Foreseeing from small pieces where a 2-RDM bound needs help: 8 electrons in 8 orbitals of crotonaldehyde with its C1–C2–C3–C4 dihedral at 110°

Crotonaldehyde (C₄H₆O, SMILES C/C=C/C=O, with its heavy atoms numbered from the left), turned about its C2–C3 bond so that the dihedral C1–C2–C3–C4 is 110° (from 180°). Bond lengths in Å: C1–C2 1.48; C2–C3 1.33; C4–O 1.20; C1–H6 1.09. We keep 8 electrons in 8 localized RHF/6-31G orbitals, and freeze the other 30. Filled in the mean field: 1 = σ(C1–C2), 2 = σ(C1–H6), 3 = π(C4–O), 4 = π(C2–C3). Empty: 5 = π*(C2–C3), 6 = π*(C4–O), 7 = σ*(C1–H6), 8 = σ*(C1–C2).

H = Σ h_pq E_pq + ½ Σ (pq|rs)(E_pq E_rs − δ_qr E_ps), where E_pq = a_p†a_q + b_p†b_q, and a and b annihilate up and down electrons. Our bounds are for this finite model, defined by these rounded integrals, with h_pq = h_qp, (pq|rs) = (qp|rs) = (rs|pq) and all others zero. Repulsion integrals under 15 were replaced by their mean field. All energies are in millihartree.
h11 = −3241, h22 = −2818, h33 = −2056, h44 = −2367, h55 = −2281, h66 = −1748, h77 = −1941, h88 = −2274, h12 = −150, h13 = −8, h14 = 54, h15 = 15, h17 = −54, h18 = −8, h23 = −6, h24 = 64, h25 = −8, h27 = −221, h28 = −62, h34 = −41, h35 = 86, h36 = −57, h45 = −183, h46 = 54, h47 = 30, h56 = 56, h57 = 72, h58 = 83, h67 = −4, h68 = 17, h78 = −11
(11|11) = 701, (11|22) = 405, (11|33) = 148, (11|44) = 333, (11|55) = 426, (11|66) = 174, (11|77) = 406, (11|88) = 639, (22|22) = 671, (22|33) = 120, (22|44) = 210, (22|55) = 251, (22|66) = 136, (22|77) = 627, (22|88) = 420, (33|33) = 572, (33|44) = 228, (33|55) = 205, (33|66) = 497, (33|77) = 118, (33|88) = 148, (44|44) = 427, (44|55) = 434, (44|66) = 288, (44|77) = 206, (44|88) = 329, (55|55) = 500, (55|66) = 252, (55|77) = 244, (55|88) = 422, (66|66) = 532, (66|77) = 134, (66|88) = 174, (77|77) = 635, (77|88) = 423, (88|88) = 632
(12|12) = 18, (15|15) = 26, (17|17) = 18, (18|18) = 154, (27|27) = 156, (28|28) = 21, (36|36) = 147, (45|45) = 120, (46|46) = 35, (56|56) = 15, (58|58) = 24, (78|78) = 21
(11|12) = 17, (11|15) = −15, (11|24) = −16, (11|27) = 95, (11|28) = 31, (11|34) = −27, (11|35) = −38, (11|36) = 25, (11|45) = 104, (11|46) = −35, (22|12) = 25, (22|17) = 27, (22|18) = 90, (22|25) = 52, (22|35) = −18, (22|36) = 16, (22|45) = 46, (22|46) = −15, (22|47) = −15, (33|18) = −15, (33|34) = 21, (33|35) = 50, (33|36) = −104, (33|45) = −36, (33|46) = 55, (33|56) = −27, (44|18) = −63, (44|25) = −22, (44|27) = 23, (44|35) = −19, (44|36) = 47, (44|45) = −28, (44|46) = −43, (44|56) = 31, (55|18) = −95, (55|25) = −26, (55|27) = 33, (55|28) = 19, (55|34) = −23, (55|35) = −32, (55|36) = 35, (55|45) = 36, (55|46) = −53, (55|56) = 21, (66|18) = −20, (66|34) = 35, (66|35) = 30, (66|45) = −54, (66|46) = 59, (77|12) = 17, (77|17) = 20, (77|18) = 96, (77|25) = 47, (77|27) = −19, (77|35) = −17, (77|36) = 16, (77|45) = 43, (77|46) = −15, (77|47) = −16, (88|27) = 102, (88|28) = 23, (88|34) = −26, (88|35) = −37, (88|36) = 25, (88|45) = 100, (88|46) = −35, (88|57) = 19
(12|17) = 16, (12|28) = 16, (12|78) = 15, (14|15) = 17, (14|58) = −16, (15|58) = −23, (17|78) = 18, (18|25) = 25, (18|27) = 39, (18|45) = −36, (27|57) = 20, (28|78) = 18, (34|36) = 20, (34|45) = −15, (34|46) = 15, (35|36) = −26, (35|45) = −19, (36|56) = 20, (45|56) = −28

We want to raise a lower bound on the energy E of the lowest singlet. In a large molecule, trying every condition would be too slow. Can small pieces of it, as in the method of increments, tell us which to add? The variational 2-RDM (two-electron reduced density matrix) lower bound, or bootstrap, is a semidefinite program. Its unknowns are the one- and two-body moments (expectation values), and it minimizes ⟨H⟩ under conditions that the true state meets. The moments that it finds, the minimizer, need not be those of any state. They can be taken real, and averaged over spin rotations. We start with the sum rules ⟨N⟩ = 8, ⟨E_pq N⟩ = 8⟨E_pq⟩ and ⟨S²⟩ = 0, and with ⟨O†O⟩ ≥ 0 for every O that removes two electrons (the P condition), adds two (Q) or moves one (G). At each step we try several further conditions, and keep the cheapest that gains at least three quarters as much as the best.

For orbital 1, say, α1 = a1†a1, β1 = b1†b1, α1′ = 1 − α1, n1 = E11, m1 = 2 − n1, S1 is its spin, and z1, s1 and d1 project on zero, single and double occupation. A configuration lists the number of electrons in each orbital. The upper bound comes from a truncated configuration-interaction (CI) trial state, here multireference CISD (up to two electrons moved from 22220000, 22202000 or 22020200), at −12943.856. Its main configurations, with their weights rounded down, are 22220000 88.9%, 22202000 4.1%, 22020200 2.7%, 20220020 0.71%, 22112000 0.55%, 02220002 0.53%. We build several such states with the help of full CI, which is affordable here, and pick one with a small error. Full CI also guides the search, by showing how much is left to gain. Numbers are computed in floating point unless they are called proved. Proved bounds are rounded outwards. Unproved energies and gains can be off by 1 in their last digit, as we round them so that they add up. Working uses the printed numbers, an expectation value given without working uses the unrounded moments, and a 0 may be a small number rounded.

We group each empty orbital with the filled one with which it has the largest exchange integral (pq|pq), which gives {1,8}, {2,7}, {3,6} and {4,5}. A piece is a few of these groups, with the other orbitals frozen at their mean-field occupations. P, Q and G are exact for two electrons or two holes, so the error starts with pairs of groups. We compare them with the lowest singlet of each such piece that has two to four empty orbitals.
piece | filled orbitals | largest integral that excites both | gap
{1,2,7,8} | σ(C1–C2) and σ(C1–H6) | (18|27) = 39 | 0.575
{1,3,6,8} | σ(C1–C2) and π(C4–O) | none | 0.002
{1,4,5,8} | σ(C1–C2) and π(C2–C3) | (18|45) = −36 | 1.181
{2,3,6,7} | σ(C1–H6) and π(C4–O) | none | 0.000
{2,4,5,7} | σ(C1–H6) and π(C2–C3) | none | 0.104
{3,4,5,6} | π(C4–O) and π(C2–C3) | (35|45) = −19 | 1.833
If these errors simply added, the whole bound's would be 3.695.

Step 1. P, Q and G give −12953.431, which leaves a gap of 9.575. We show a few of the moments, rounded, in units of 10⁻⁴. We mostly pick ones that differ a lot from the trial state's, or that a test below depends on.
moment | meaning | trial state | minimizer
m2m4 | holes in σ(C1–H6) times holes in π(C2–C3) | 17 | 253
m3n6 | holes in π(C4–O) times electrons in π*(C4–O) | 1319 | 1508
m4n6 | holes in π(C2–C3) times electrons in π*(C4–O) | 102 | 373
n6n7 | electrons in π*(C4–O) times electrons in σ*(C1–H6) | 9 | 245
n7n8 | electrons in σ*(C1–H6) times electrons in σ*(C1–C2) | 10 | 196
E81² | a pair from σ(C1–C2) to σ*(C1–C2) | −1492 | −1687
E82n5 | an electron from σ(C1–H6) to σ*(C1–C2), times electrons in π*(C2–C3) | −56 | −396
Against the trial state, the minimizer changes the terms of H that move no electrons by +22.16. Among the others, it saves most on moving a pair from σ(C1–C2) to σ*(C1–C2) (−3.00), then a pair from σ(C1–H6) to σ*(C1–H6) (−2.59), then a pair from π(C2–C3) to π*(C2–C3) (−2.42).
With K = n5 + n6 + n7 + n8 electrons excited, ⟨K(K − 1)⟩/⟨K⟩ would be 1 for double excitations alone. It is 1.06 in the trial state and 1.85 in the minimizer, whose excitations come in larger bunches.

To find the numbered tests, we scan thousands of simple inequalities at the minimizer, and pick a few that it breaks, favouring short ones with a large estimated gain.

Erdahl's T2 condition is ⟨O†O + OO†⟩ ≥ 0 for any sum O of products of a creator followed by two annihilators. The three-body terms cancel.
(1) This tests the amplitude for moving an electron from σ(C1–H6) to σ*(C1–C2) with the T2 operators u = E82a7 and v = n5a7, writing (u,v) for ⟨u†v + vu†⟩.
(u,u) = ⟨n7 − ½ m2n7 + ½ m2n8 − ½ n7n8 − 2 S2·S8⟩ = 212 − ½(386) + ½(207) − ½(196) − 2(1) = 22.5
(v,v) = ⟨n5 + 2 d5⟩ = 1390 + 2(596) = 2582
(u,v) = ⟨E82n5⟩ = −396
For O = 7u + v, (O,O) = 49(22.5) + 2582 + 14(−396) = −1859.5, which is impossible. The trial state gives 2258.

(2) An odd number of electrons in π(C4–O), π(C2–C3) and π*(C4–O) leaves a net spin. With Y = m3 + m4 − n6 − 1 and T = S3 + S4 + S6, Y + 2Tz is odd, so its square is at least 1, and averaging over rotations gives 3Y² + 4T² ≥ 3.
⟨Y²⟩ = ⟨1 − m3 − m4 + 3 n6 + 2 z3 + 2 z4 + 2 d6 + 2 m3m4 − 2 m3n6 − 2 m4n6⟩ = 10000 − 960 − 1236 + 3(808) + 2(386) + 2(530) + 2(347) + 2(301) − 2(1508) − 2(373) = 9594
⟨T²⟩ = ⟨¾ s3 + ¾ s4 + ¾ s6 + 2 S3·S4 + 2 S3·S6 + 2 S4·S6⟩ = ¾(189) + ¾(177) + ¾(115) + 2(−84) + 2(−14) + 2(−14) ≈ 137
⟨3Y² + 4T² − 3⟩ = 3(9594) + 4(137) − 30000 = −670, which is impossible. The trial state gives 4.5.

T1 is like T2, but for products of three annihilators. Braces limit O to some orbitals. Doublet or quartet limits O to that spin.
A condition's cost is its number of Lagrange multipliers: one for an equation or inequality, and r(r + 1)/2 for each spin block with r rows, which makes 6304 for P, Q and G. Its gain is the rise in the bound when we add it and solve again. Its gain in its piece is defined in the same way, for the piece made of its own orbitals, with the conditions kept so far that lie there.
condition | cost | gain in its piece | gain
T1 on {2,3,6,7} | 220 | 0.000 | 0.003
quartet T2 on {1,2,7,8} | 300 | 0.547 | 0.313
quartet T2 on {1,3,6,8} | 300 | 0.000 | 0.034
quartet T2 on {1,4,5,8} | 300 | 1.144 | 0.718
quartet T2 on {2,4,5,7} | 300 | 0.084 | 0.291
quartet T2 on {3,4,5,6} | 300 | 1.812 | 1.632
We keep quartet T2 on {3,4,5,6}, and the gap falls to 7.943.

Step 2.
moment | meaning | trial state | minimizer
m1n5 | holes in σ(C1–C2) times electrons in π*(C2–C3) | 63 | 266
m3n7 | holes in π(C4–O) times electrons in σ*(C1–H6) | 11 | 250
n6n7 | electrons in π*(C4–O) times electrons in σ*(C1–H6) | 9 | 257
n7n8 | electrons in σ*(C1–H6) times electrons in σ*(C1–C2) | 10 | 197
E81² | a pair from σ(C1–C2) to σ*(C1–C2) | −1492 | −1689
⟨K(K − 1)⟩/⟨K⟩ is 1.77, against 1.06 in the trial state.

The negative eigenvalues of the whole T1 matrix, over spin orbitals, add up to −3585 in those units, with most weight on products of the orbitals 158 (5%), 237 (4%), 247 (3%) and 347 (3%). Those of T2 add up to −16261, led by 4†18 (2%), 4†25 (2%), 5†45 (1%) and 4†15 (1%).

(3) This tests the amplitude for moving an electron from σ(C1–H6) to σ*(C1–C2) with the T1 operators u = a1b5a8, v = a1a2b5 and w = a4a8b8.
(u,u) = ⟨α1β5α8 + α1′β5′α8′⟩ = ⟨½ m1 − ¼ m1n5 − ¼ m1n8 + ¼ n5n8 − ⅓ S1·S5 + ⅓ S1·S8 − ⅓ S5·S8⟩ = 9
(v,v) = ⟨α1α2β5 + α1′α2′β5′⟩ = ⟨½ n5 + ¼ m1m2 − ¼ m1n5 − ¼ m2n5 + ⅓ S1·S2 − ⅓ S1·S5 − ⅓ S2·S5⟩ = 600
(w,w) = ⟨α4α8β8 + α4′α8′β8′⟩ = ⟨½ m4 + d8 − ½ m4n8⟩ = 583
(u,v) = ⟨a8†a2α1′ − a8†a2β5⟩ = ⟨⅙ E82m1 − ⅓ E82n5 + ⅙ E81E12 − ⅙ E52E85⟩ = 102
(u,w) = ⟨−a4†b8†b5a1⟩ = ⟨−⅓ E41E85 − ⅙ E81E45⟩ = −77
(v,w) = 0
For O = 7u − v + w, (O,O) = 49(9) + 600 + 583 − 14(102) + 14(−77) − 2(0) = −882, which is impossible. The trial state gives 898.

T2′ extends T2 by letting each of its two squares add its own single annihilators, on any of the same orbitals, to O.
(4) This tests the amplitude for moving an electron from σ(C1–H6) to σ*(C1–C2) with the T2′ operators u = E82a7, v = m4a7 and w = E34a7.
(u,u) = ⟨n7 − ½ m2n7 + ½ m2n8 − ½ n7n8 − 2 S2·S8⟩ = 214 − ½(388) + ½(205) − ½(197) − 2(1) = 22
(v,v) = ⟨m4 + 2 z4⟩ = 1230 + 2(518) = 2266
(w,w) = ⟨m4 − ½ m3m4 + ½ m3n7 − ½ m4n7 − 2 S3·S4⟩ = 1230 − ½(201) + ½(250) − ½(248) − 2(−79) = 1288.5
(u,v) = ⟨E82m4⟩ = −347
(u,w) = ⟨E82E43⟩ = −146
(v,w) = ⟨m4E43 + ½ E43n7⟩ = 303 + ½(−23) = 291.5
For O = 15u + 2v + w, (O,O) = 225(22) + 4(2266) + 1288.5 + 60(−347) + 30(−146) + 4(291.5) = −8731.5, which is impossible. The trial state gives 10328.

We can ask that a few orbitals have a positive reduced density matrix, with only the electron numbers and spins that the other orbitals can complete. Its higher moments are new unknowns, shared with any other condition on those orbitals.
condition | cost | gain in its piece | gain
quartet T2 on {1,4,5,8} | 300 | 1.144 | 0.728
quartet T2 on {2,4,5,7} | 300 | 0.084 | 0.263
density matrix of {1,2,7,8} | 945 | 0.575 | 1.250
T1 on {1,2,3,6,7,8} | 2695 | 0.550 | 0.505
T2′ on {1,3,6,8} | 2928 | 0.002 | 0.011
T2′ on {2,3,6,7} | 2928 | 0.000 | 0.027
T2′ on {3,4,5,6} | 2928 | 0.021 | 0.557
We keep the density matrix of {1,2,7,8}, and the gap falls to 6.693.

Step 3.
moment | meaning | trial state | minimizer
m3n6 | holes in π(C4–O) times electrons in π*(C4–O) | 1319 | 1426
m3n7 | holes in π(C4–O) times electrons in σ*(C1–H6) | 11 | 227
m4n6 | holes in π(C2–C3) times electrons in π*(C4–O) | 102 | 201
n6n7 | electrons in π*(C4–O) times electrons in σ*(C1–H6) | 9 | 242
E81² | a pair from σ(C1–C2) to σ*(C1–C2) | −1492 | −1646
⟨K(K − 1)⟩/⟨K⟩ is 1.60, against 1.06 in the trial state.

(5) This tests the amplitude for moving an electron from σ(C1–H6) to π(C2–C3) with the T1 operators u = a3a4a6 and v = a2a3a6.
(u,u) = ⟨α3α4α6 + α3′α4′α6′⟩ = ⟨½ n6 + ¼ m3m4 − ¼ m3n6 − ¼ m4n6 + ⅓ S3·S4 + ⅓ S3·S6 + ⅓ S4·S6⟩ = ½(778) + ¼(196) − ¼(1426) − ¼(201) + ⅓(−76) + ⅓(−14) + ⅓(−23) ≈ −6.4, which is already impossible
(v,v) = ⟨α2α3α6 + α2′α3′α6′⟩ = ⟨½ n6 + ¼ m2m3 − ¼ m2n6 − ¼ m3n6 + ⅓ S2·S3 + ⅓ S2·S6 + ⅓ S3·S6⟩ = ½(778) + ¼(182) − ¼(184) − ¼(1426) + ⅓(−3) + ⅓(−6) + ⅓(−14) ≈ 24.3
(u,v) = ⟨a4†a2α3′ − a4†a2α6⟩ = ⟨⅙ E42m3 − ⅙ E42n6 + ⅙ E43E32 + ⅙ E62E46⟩ = ⅙(20) − ⅙(−9) + ⅙(27) + ⅙(31) = 14.5
For O = 3u − v, (O,O) = 9(−6.4) + 24.3 − 6(14.5) ≈ −120, which is impossible. The trial state gives 12.6.

From here on, if no candidate gains much, we also try T2′ on one or two pieces of three groups, which we pick by an estimate on the whole molecule.
condition | cost | gain in its piece | gain
T1 on {1,3,6,8} | 220 | 0.000 | 0.004
T1 on {2,4,5,7} | 220 | 0.084 | 0.159
quartet T2 on {1,4,5,8} | 300 | 1.144 | 0.753
quartet T2 on {2,3,6,7} | 300 | 0.000 | 0.031
T1 on {1,2,4,5,7,8} | 2695 | 2.265 | 1.790
T2′ on {1,4,5,8} | 2928 | 1.181 | 1.071
T2′ on {3,4,5,6} | 2928 | 0.021 | 0.551
quartet T2 on {1,2,3,6,7,8} | 4095 | 0.043 | 0.064
We keep T1 on {1,2,4,5,7,8}, and the gap falls to 4.903.

Step 4.
moment | meaning | trial state | minimizer
m3n7 | holes in π(C4–O) times electrons in σ*(C1–H6) | 11 | 252
m4n7 | holes in π(C2–C3) times electrons in σ*(C1–H6) | 25 | 171
n6n7 | electrons in π*(C4–O) times electrons in σ*(C1–H6) | 9 | 242
E43 | an electron from π(C4–O) to π(C2–C3) | 329 | 431
E72² | a pair from σ(C1–H6) to σ*(C1–H6) | −1709 | −1835
Against the trial state, the minimizer changes the terms of H that move no electrons by +16.27. Among the others, it saves most on moving an electron from π(C4–O) to π(C2–C3) (−2.14), then a pair from σ(C1–H6) to σ*(C1–H6) (−1.96), then a pair from π(C2–C3) to π*(C2–C3) (−1.73).
⟨K(K − 1)⟩/⟨K⟩ is 1.56, against 1.06 in the trial state.

The negative eigenvalues of T1 add up to −1732, led by 237 (7%), 456 (6%), 346 (5%) and 168 (5%). Those of T2 add up to −7880, led by 6†37 (2%), 3†45 (2%), 5†36 (2%) and 5†45 (2%).

(6) This tests the amplitude for moving an electron from π(C4–O) to π(C2–C3) with the T1 operators u = a2a3a7 and v = a2a4a7.
(u,u) = ⟨α2α3α7 + α2′α3′α7′⟩ = ⟨½ n7 + ¼ m2m3 − ¼ m2n7 − ¼ m3n7 + ⅓ S2·S3 + ⅓ S2·S7 + ⅓ S3·S7⟩ = ½(204) + ¼(213) − ¼(366) − ¼(252) + ⅓(−2) + ⅓(−9) + ⅓(−2) ≈ −3.6, which is already impossible
(v,v) = ⟨α2α4α7 + α2′α4′α7′⟩ = ⟨½ n7 + ¼ m2m4 − ¼ m2n7 − ¼ m4n7 + ⅓ S2·S4 + ⅓ S2·S7 + ⅓ S4·S7⟩ = ½(204) + ¼(171) − ¼(366) − ¼(171) + ⅓(−2) + ⅓(−9) + ⅓(0) ≈ 6.8
(u,v) = ⟨−a4†a3α2′ + a4†a3α7⟩ = ⟨−⅙ E43m2 + ⅙ E43n7 − ⅙ E42E23 − ⅙ E73E47⟩ = −⅙(86) + ⅙(13) − ⅙(39) − ⅙(−6) ≈ −17.7
For O = u + v, (O,O) = −3.6 + 6.8 + 2(−17.7) ≈ −32, which is impossible. The trial state gives 6.9.

condition | cost | gain in its piece | gain
T1 on {2,4,5,7} | 220 | 0.084 | 0.000
quartet T2 on {2,3,6,7} | 300 | 0.000 | 0.023
density matrix of {1,3,6,8} | 945 | 0.002 | 0.046
density matrix of {1,4,5,8} | 945 | 1.181 | 0.516
density matrix of {3,4,5,6} | 945 | 0.021 | 0.583
T1 on {1,3,4,5,6,8} | 2695 | 2.055 | 1.091
T2′ on {1,2,7,8} | 2928 | 0.000 | 0.000
T2′ on {1,4,5,8} | 2928 | 1.181 | 0.316
T2′ on {1,2,4,5,7,8} | 30201 | 0.716 | 1.621
T2′ on {2,3,4,5,6,7} | 30201 | 0.799 | 1.292
The last addition has cut the gain of T1 on {2,4,5,7} from 0.159 to 0.000. We keep T2′ on {1,2,4,5,7,8}, and the gap falls to 3.282.

Step 5.
moment | meaning | trial state | minimizer
m2n7 | holes in σ(C1–H6) times electrons in σ*(C1–H6) | 317 | 346
m3n7 | holes in π(C4–O) times electrons in σ*(C1–H6) | 11 | 169
n6n7 | electrons in π*(C4–O) times electrons in σ*(C1–H6) | 9 | 166
E43 | an electron from π(C4–O) to π(C2–C3) | 329 | 405
E72² | a pair from σ(C1–H6) to σ*(C1–H6) | −1709 | −1803
⟨K(K − 1)⟩/⟨K⟩ is 1.29, against 1.06 in the trial state.

(7) An odd number of electrons in σ(C1–H6), π*(C4–O) and σ*(C1–H6) leaves a net spin. With Y = m2 + n6 − n7 − 1 and T = S2 + S6 + S7, Y + 2Tz is odd, so 3Y² + 4T² ≥ 3.
⟨Y²⟩ = ⟨1 − m2 − n6 + 3 n7 + 2 z2 + 2 d6 + 2 d7 + 2 m2n6 − 2 m2n7 − 2 n6n7⟩ = 10000 − 196 − 764 + 3(193) + 2(84) + 2(314) + 2(84) + 2(107) − 2(346) − 2(166) = 9773
⟨T²⟩ = ⟨¾ s2 + ¾ s6 + ¾ s7 + 2 S2·S6 + 2 S2·S7 + 2 S6·S7⟩ = ¾(27) + ¾(136) + ¾(25) + 2(−1) + 2(−8) + 2(−4) = 115
⟨3Y² + 4T² − 3⟩ = 3(9773) + 4(115) − 30000 = −221, which is impossible. The trial state gives 95.

condition | cost | gain in its piece | gain
T1 on {2,4,5,7} | 220 | 0.084 | 0.000
T1 on {3,4,5,6} | 220 | 0.000 | 0.279
quartet T2 on {2,3,6,7} | 300 | 0.000 | 0.032
T2′ on {1,3,6,8} | 2928 | 0.002 | 0.004
T2′ on {1,4,5,8} | 2928 | 1.181 | 0.000
quartet T2 on {1,2,3,6,7,8} | 4095 | 0.043 | 0.044
quartet T2 on {2,3,4,5,6,7} | 4095 | 0.597 | 0.272
T2′ on {1,3,4,5,6,8} | 30201 | 2.452 | 1.276
T2′ on {2,3,4,5,6,7} | 30201 | 0.799 | 0.891
We keep T2′ on {1,3,4,5,6,8}, and the gap falls to 2.006.

At three of the five steps, a condition with the largest gain in its piece also gained most in the whole. These five additions cost 64342. Leaving out each addition in turn would lose 0.000, 0.000, 0.002, 1.156 and 1.276. So the density matrix of {1,2,7,8}, for one, could now be dropped. For comparison, P, Q and G would leave 3.120 with all of T1 at a cost of 15792, or 1.465 with all of T2′ at a cost of 164856.

For the conditions that we kept, the Lagrange multipliers write H as a constant plus terms with nonnegative expectation values (a sum-of-squares certificate, too long to print). Rounding them and the trial state, checking in exact arithmetic and rounding the result outwards proves −12945.862 ≤ E ≤ −12943.855.
Evaluating the certificate in the trial state shows where the remaining gap is, rounded so as to add up: 0.081 in P, 0.107 in Q, 0.324 in G, 0.008 in T1 on {1,2,4,5,7,8}, 0.994 in T2′ on {1,2,4,5,7,8} and 0.492 in T2′ on {1,3,4,5,6,8}. The other conditions have under 0.001 each. Full CI gives −12945.182, so 1.326 of the gap is the trial state's own error.